Quantum bond vibrations in an acyclic C₁₄H₁₆ skeleton

In a Su–Schrieffer–Heeger model without Coulomb terms, 14 π electrons in all, each of spin ½, move on 14 carbon atoms, bonded along 1–2–3–4–5–6–7–8–9–10, 6–11–12–13, 11–14. The one-electron matrix h has −t on each of the 13 bonds, and each t is the coordinate of its own untruncated oscillator, with the potential (t − 1)²/κ and the quantum ω. In units of an unstrained bond's hopping, κ = 0.8 and ω = 0.1. Enclose the ground energy E, counted from the free oscillators' zero-point energy.

Bounds are rounded outwards (lower ones down, upper ones up), and both terms of a bond's energy are rounded so as to lower it. The tables' gaps come from the printed numbers.

At t = 1, det(x + h) = (x² − x − 1)(x² + x − 1)(x¹⁰ − 10x⁸ + 33x⁶ − 42x⁴ + 18x² − 1). The occupied Hückel levels are −2.177, −1.715, −1.618, −1.237, −0.850, −0.618, −0.255, which give −16.940. A Lewis structure that doubles 1–2, 3–4, 5–6, 7–8, 9–10, 11–14, 12–13, at t = 1.8, gives E ≤ −7·2.8 = −19.6.

At any geometry the electrons' energy is at least −tr|X|, with X = h − μ, and tr|X| ≤ tr(A + XA⁻¹X)/2 for every matrix A > 0. That is quadratic in the t's, so H lies above a set of softened harmonic oscillators. For μ = 0 and a diagonal A, each atom adds −A/2. A bond gains −ct², with c the mean of 1/A on its two atoms, and its ground energy is −c/(1 − κc) + (ω/2)(√(1 − κc) − 1).
A = 2.2, as in McClelland's bound, gives E ≥ −14·1.1 − 13(0.7143 + 0.0102) = −24.8185. Better, take A = 1.7 on the four atoms with one bond, 2.2 on the eight atoms with two bonds and 2.6 on the two atoms with three bonds:
three bonds of type 1–2: c = 195/374, 1 − κc = 109/187, energy −0.8945 − 0.0119
one bond of type 1–3: c = 215/442, 1 − κc = 135/221, energy −0.7963 − 0.011
five bonds of type 2–2: c = 5/11, 1 − κc = 7/11, energy −0.7143 − 0.0102
three bonds of type 2–3: c = 60/143, 1 − κc = 95/143, energy −0.6316 − 0.0093
one bond of type 3–3: c = 5/13, 1 − κc = 9/13, energy −0.5556 − 0.0084
So E ≥ −(4·1.7 + 8·2.2 + 2·2.6)/2 − 3·0.9064 − 1·0.8073 − 5·0.7245 − 3·0.6409 − 1·0.564 = −24.4357.

From above, relaxing the bonds to t = 1 + κp, with p the bond order, moves the levels to −3.15, −2.59, −2.48, −1.96, −1.42, −1.20, −0.60, at an elastic cost of 5.000. From the unrounded levels, that determinant gives E ≤ −21.808, and mixing in states with one phonon and one electron–hole pair gives E ≤ −21.845 (0.2 s). The unrounded levels' HOMO–LUMO gap goes from 0.509 to 1.207. The tables give upper minus lower bound relative to the upper bound's gain over Hückel, here 4.905. The choice A = |X|, with μ at the Fermi level, makes the inequality exact at one geometry. At the relaxed one its diagonal is 1.59, 2.10, 1.89, 2.00, 1.88, 2.21, 1.96, 1.93, 2.10, 1.60, 2.33, 2.07, 1.66, 1.50. The first two rows are worked above, and each later bound is a separate certificate with a full matrix A.
A | E ≥ | gap
a number | −24.8185 | 61%
by number of bonds | −24.4357 | 53%
|X| with every t ≈ 1.52 | no bound: the oscillators are unstable | undefined
|X| at the relaxed geometry | −22.021 | 3.6%
optimized (10 ms) | −22.018 | 3.5%

At the relaxed geometry the comparison potential touches the true one and is convex, so for classical nuclei that geometry is the global minimum (to 10⁻⁶ in energy). The optimized A leaves frequencies of 0.49, 0.54, 0.57, 0.60, 0.61, 0.66, 0.69, 0.75, 0.76, 0.78, 0.80, 0.81, 0.83 times ω. Against the determinant it loses 0.210, 1.4% of that in the potential's minimum and 98.6% in zero-point energy, while the phonon admixture gains 0.037. Uncertified:
bonds | Hückel p | relaxed t | mean t in the lower bound
1–2 | 0.85 | 1.73 | 1.72
2–3 | 0.51 | 1.32 | 1.33
3–4 | 0.73 | 1.66 | 1.64
4–5 | 0.57 | 1.36 | 1.38
5–6 | 0.67 | 1.62 | 1.59
6–7 | 0.49 | 1.32 | 1.33
6–11 | 0.40 | 1.27 | 1.27
7–8 | 0.77 | 1.68 | 1.66
8–9 | 0.49 | 1.31 | 1.31
9–10 | 0.86 | 1.74 | 1.73
11–12 | 0.41 | 1.26 | 1.26
11–14 | 0.81 | 1.71 | 1.69
12–13 | 0.91 | 1.76 | 1.75

one change | range of relaxed t | E ≥, relaxed A | E ≥, optimized A | E ≤ | gap
ω = 0.03 | as above | −21.872 | −21.872 | −21.819 | 1.1%
ω = 0.3 | as above | −22.445 | −22.419 | −21.912 | 10%
ω = 0.5 | as above | −22.870 | −22.802 | −21.971 | 17%
ω = 1 | as above | −23.931 | −23.697 | −22.089 | 31%
κ = 0.1 | 1.04 to 1.09 | −17.572 | −17.572 | −17.541 | 5.2%
κ = 0.2 | 1.08 to 1.18 | −18.204 | −18.203 | −18.145 | 4.8%
κ = 0.3 | 1.11 to 1.28 | −18.836 | −18.835 | −18.753 | 4.5%
κ = 1.2 | 1.35 to 2.15 | −24.605 | −24.602 | −24.383 | 2.9%
κ = 1.5 | 1.40 to 2.44 | −26.567 | −26.564 | −26.319 | 2.6%